Squares of differential operators for a quartic dispersion

(a) On the line, with p = −i d/dx, let H = p⁴ + (1/2)x⁴ − x². Enclose E₀, the infimum of ⟨H⟩.
(b) As in (a), with H = p⁴ + 3x⁴ − x².
(c) As in (a), with H = p⁴ + 4x⁴ − x².

Bounds are rounded outwards (lower ones down, upper ones up). Gaps and percentages come from the rounded numbers as printed.

(a) H is real, so take ψ real. Products are reduced by parts: ∫fψψ′ = −½∫f′ψ², ∫fψ′ψ″ = −½∫f′ψ′² and ∫fψψ″ = ∫(½f″ψ² − fψ′²).

The squares
  ‖ψ″ + (7/32)ψ‖² = ⟨p⁴ − (7/16)p² + 49/1024⟩
  (1/2)‖x²ψ − (9/8)ψ‖² = ⟨(1/2)x⁴ − (9/8)x² + 81/128⟩
  (7/16)‖ψ′ + (1/2)xψ‖² = ⟨(7/16)p² + (7/64)x² − 7/32⟩
  (1/64)‖xψ‖² = ⟨(1/64)x²⟩
add up to ⟨H + 473/1024⟩, so E₀ ≥ −473/1024 > −0.462.

Mixing xψ′ into the squares does better:
  ‖ψ″ + (7/10)x²ψ + (47/40)xψ′ + (17/40)ψ‖² = ⟨p⁴ − (31/1600)px²p − (81/40)p² + (49/100)x⁴ − (749/400)x² + 173/160⟩
  (1/100)‖x²ψ + (1/4)xψ′ − ψ‖² = ⟨(1/1600)px²p + (1/100)x⁴ − (11/400)x² + 1/80⟩
  (3/160)‖xψ′ + (1/6)ψ‖² = ⟨(3/160)px²p − 1/384⟩
  (81/40)‖ψ′ + (2/3)xψ‖² = ⟨(81/40)p² + (9/10)x² − 27/20⟩
These add up to ⟨H − 497/1920⟩, so E₀ ≥ 497/1920 > 0.258.

The state e^(−x²/3) has ⟨p⁴⟩ = 1/3, ⟨x⁴⟩ = 27/16 and ⟨x²⟩ = 3/4, so E₀ ≤ 1/3 + 27/32 − 3/4 = 41/96 < 0.428.

The state (1 + x²/4)e^(−x²/2) has ⟨p⁴⟩ = 105/332, ⟨x⁴⟩ = 537/332 and ⟨x²⟩ = 127/166, so E₀ ≤ 105/332 + 537/664 − 127/166 = 239/664 < 0.360.

So 0.258 ≤ E₀ ≤ 0.360, a gap of 12% of the height above the least value of H's Weyl symbol (0.825). Numerically (uncertified) E₀ ≈ 0.3253. On the same scale the lower bounds −0.462 and 0.258 miss it by 95% and 8.2%, and the upper bounds 0.428 and 0.360 by 12% and 4.2%.

(b) The squares
  ‖ψ″ + (1/2)ψ‖² = ⟨p⁴ − p² + 1/4⟩
  3‖x²ψ − (1/3)ψ‖² = ⟨3x⁴ − 2x² + 1/3⟩
  ‖ψ′ + xψ‖² = ⟨p² + x² − 1⟩
add up to ⟨H − 5/12⟩, so E₀ ≥ 5/12 > 0.416.

Mixing xψ′ into the squares does better:
  ‖ψ″ + (43/25)x²ψ + (46/25)xψ′ + (22/25)ψ‖² = ⟨p⁴ − (34/625)px²p − (18/5)p² + (1849/625)x⁴ − (4042/625)x² + 1622/625⟩
  (26/625)‖x²ψ + (11/13)xψ′ − (21/26)ψ‖² = ⟨(242/8125)px²p + (26/625)x⁴ − (108/625)x² + 903/16250⟩
  (8/325)‖xψ′ + (3/8)ψ‖² = ⟨(8/325)px²p − 3/520⟩
  (18/5)‖ψ′ + (56/45)xψ‖² = ⟨(18/5)p² + (6272/1125)x² − 112/25⟩
  (73/1125)‖xψ‖² = ⟨(73/1125)x²⟩
These add up to ⟨H − 367/200⟩, so E₀ ≥ 367/200 = 1.835.

The state e^(−2x²/3) has ⟨p⁴⟩ = 4/3, ⟨x⁴⟩ = 27/64 and ⟨x²⟩ = 3/8, so E₀ ≤ 4/3 + 81/64 − 3/8 = 427/192 < 2.224.

The state (1 + x²/2)e^(−x²) has ⟨p⁴⟩ = 105/83, ⟨x⁴⟩ = 537/1328 and ⟨x²⟩ = 127/332, so E₀ ≤ 105/83 + 1611/1328 − 127/332 = 2783/1328 < 2.096.

So 1.835 ≤ E₀ ≤ 2.096, a gap of 12% of the height above the least value of H's Weyl symbol (2.11). Numerically (uncertified) E₀ ≈ 2.0253. On the same scale the lower bounds 0.416 and 1.835 miss it by 76% and 9.0%, and the upper bounds 2.224 and 2.096 by 9.4% and 3.4%.

(c) The squares
  ‖ψ″ + (3/5)ψ‖² = ⟨p⁴ − (6/5)p² + 9/25⟩
  4‖x²ψ − (2/5)ψ‖² = ⟨4x⁴ − (16/5)x² + 16/25⟩
  (6/5)‖ψ′ + (4/3)xψ‖² = ⟨(6/5)p² + (32/15)x² − 8/5⟩
  (1/15)‖xψ‖² = ⟨(1/15)x²⟩
add up to ⟨H − 3/5⟩, so E₀ ≥ 3/5 = 0.6.

Mixing xψ′ into the squares does better:
  ‖ψ″ + 2x²ψ + 2xψ′ + ψ‖² = ⟨p⁴ − 4p² + 4x⁴ − 8x² + 3⟩
  4‖ψ′ + (21/16)xψ‖² = ⟨4p² + (441/64)x² − 21/4⟩
  (7/64)‖xψ‖² = ⟨(7/64)x²⟩
These add up to ⟨H − 9/4⟩, so E₀ ≥ 9/4 = 2.25.

The state e^(−3x²/4) has ⟨p⁴⟩ = 27/16, ⟨x⁴⟩ = 1/3 and ⟨x²⟩ = 1/3, so E₀ ≤ 27/16 + 4/3 − 1/3 = 43/16 < 2.688.

The state (1 + x²/2)e^(−x²) has ⟨p⁴⟩ = 105/83, ⟨x⁴⟩ = 537/1328 and ⟨x²⟩ = 127/332, so E₀ ≤ 105/83 + 537/332 − 127/332 = 5/2 = 2.5.

So 2.250 ≤ E₀ ≤ 2.500, a gap of 10% of the height above the least value of H's Weyl symbol (2.49). Numerically (uncertified) E₀ ≈ 2.4285. On the same scale the lower bounds 0.600 and 2.250 miss it by 73% and 7.2%, and the upper bounds 2.688 and 2.500 by 10% and 2.9%.